The vorticity at which a superconducting ring nucleates in a non-uniform field

The linearized Ginzburg–Landau operator H = (−i∇ − A)² + 4r² acts on the continuum ring 2/3 < r < 1, with ∂ψ/∂r = 0 at r = 2/3 and ∂ψ/∂r = 0 at r = 1. The field is B = 2 − 4r², in the hole too, so A_φ = r − r³. Which angular factor e^(imφ) has the lowest level E, and what is E?

Bounds are rounded outwards (lower ones down, upper ones up). Gaps come from the printed numbers.

The enclosed flux is Φ = r² − r⁴ quanta, and sector m has the potential (m − Φ)²/r² + 4r². Since 0 ≤ Φ ≤ 0.25, any m < 0 or m > 1 has a higher potential everywhere than the nearer of those two, and can't be lowest. Put r = 2/3 + (1/3)x and call the radial function f(x). For f > 0 obeying the boundary conditions, a sector's lowest level lies within the range of Hf/f (Barta). When its numerator and denominator are expanded in x^j(1 − x)^(n − j), with n the larger degree, Hf/f is a weighted mean of the ratios of their coefficients. Numerical solutions suggest separating the sectors at 3.5.

m = 0: Hf = [−(13122 + 6561x)f″ − 6561f′ + (2792 + 3868x + 1662x² + 245x³ + 100x⁴ + 66x⁵ + 14x⁶ + x⁷)f]/(1458 + 729x), with f′(1) = 0 and f′(0) = 0.
  f = 37 − 3x² + 2x³, f′ = −6x + 6x²,
  Hf/f = (182036 + 64384x − 64980x² + 3045x³ + 6450x⁴ + 5031x⁵ + 708x⁶ + 39x⁷ + 90x⁸ + 25x⁹ + 2x¹⁰)/(53946 + 26973x − 4374x² + 729x³ + 1458x⁴).
The ratios are 182036/53946 ≈ 3.37, 1884744/566433 ≈ 3.33, 8706096/2665953 ≈ 3.27, 23645349/7410285 ≈ 3.19, 41844141/13478481 ≈ 3.10, 50454252/16772103 ≈ 3.01, 42020532/14468463 ≈ 2.90, 23902452/8548983 ≈ 2.80, 8905464/3313305 ≈ 2.69, 1968300/761076 ≈ 2.59, 196830/78732 ≈ 2.50, all below 3.5.

m = 1: Hf = [−(26244 + 26244x + 6561x²)f″ − (13122 + 6561x)f′ + (8905 + 9880x + 9622x² + 3448x³ + 607x⁴ + 232x⁵ + 94x⁶ + 16x⁷ + x⁸)f]/(2916 + 2916x + 729x²).
  f = 38 − 3x² + 2x³, f′ = −6x + 6x²,
  Hf/f = (495854 + 296708x + 23993x² + 1096x³ + 13960x⁴ + 17716x⁵ + 8647x⁶ + 1126x⁷ + 220x⁸ + 140x⁹ + 29x¹⁰ + 2x¹¹)/(110808 + 110808x + 18954x² − 2916x³ + 3645x⁴ + 1458x⁵).
The ratios are 495854/110808 ≈ 4.47, 5751102/1329696 ≈ 4.33, 30263043/7221474 ≈ 4.19, 95384803/23437350 ≈ 4.07, 200123256/50526261 ≈ 3.96, 293554764/76000437 ≈ 3.86, 307347561/81427113 ≈ 3.77, 229839039/62169849 ≈ 3.70, 120431772/33165855 ≈ 3.63, 42171192/11779911 ≈ 3.58, 8898903/2508489 ≈ 3.55, 859491/242757 ≈ 3.54, all above 3.5.

So the ground state has m = 0. Polynomials fitted to flatten Hf/f about the numerical energies, checked exactly, for it and for m = 1, which lies about 0.904 higher:
degree | E ≥ | E ≤ | m = 1 level ≥ | ≤ | E's gap/splitting | seconds
3 | 2.934 | 2.959 | 3.76 | 4.03 | 0.028 | 0.01
4 | 2.934 | 2.957 | 3.840 | 3.860 | 0.025 | 0.02
6 | 2.94487 | 2.94516 | 3.84926 | 3.84953 | 3.2e-4 | 0.02
8 | 2.9450141 | 2.9450176 | 3.8493876 | 3.8493943 | 3.9e-6 | 0.03

The candidate sectors' lowest levels are about 2.945 (m = 0) and 3.849 (m = 1).

The lowest sector as B is scaled:
factor | m | lower | upper
0.3 | 0 | 2.8898 | 2.8899
0.55 | 0 | 2.9027 | 2.9028
0.85 | 0 | 2.9281 | 2.9282
1 | 0 | 2.9450 | 2.9451
1.1 | 0 | 2.9577 | 2.9578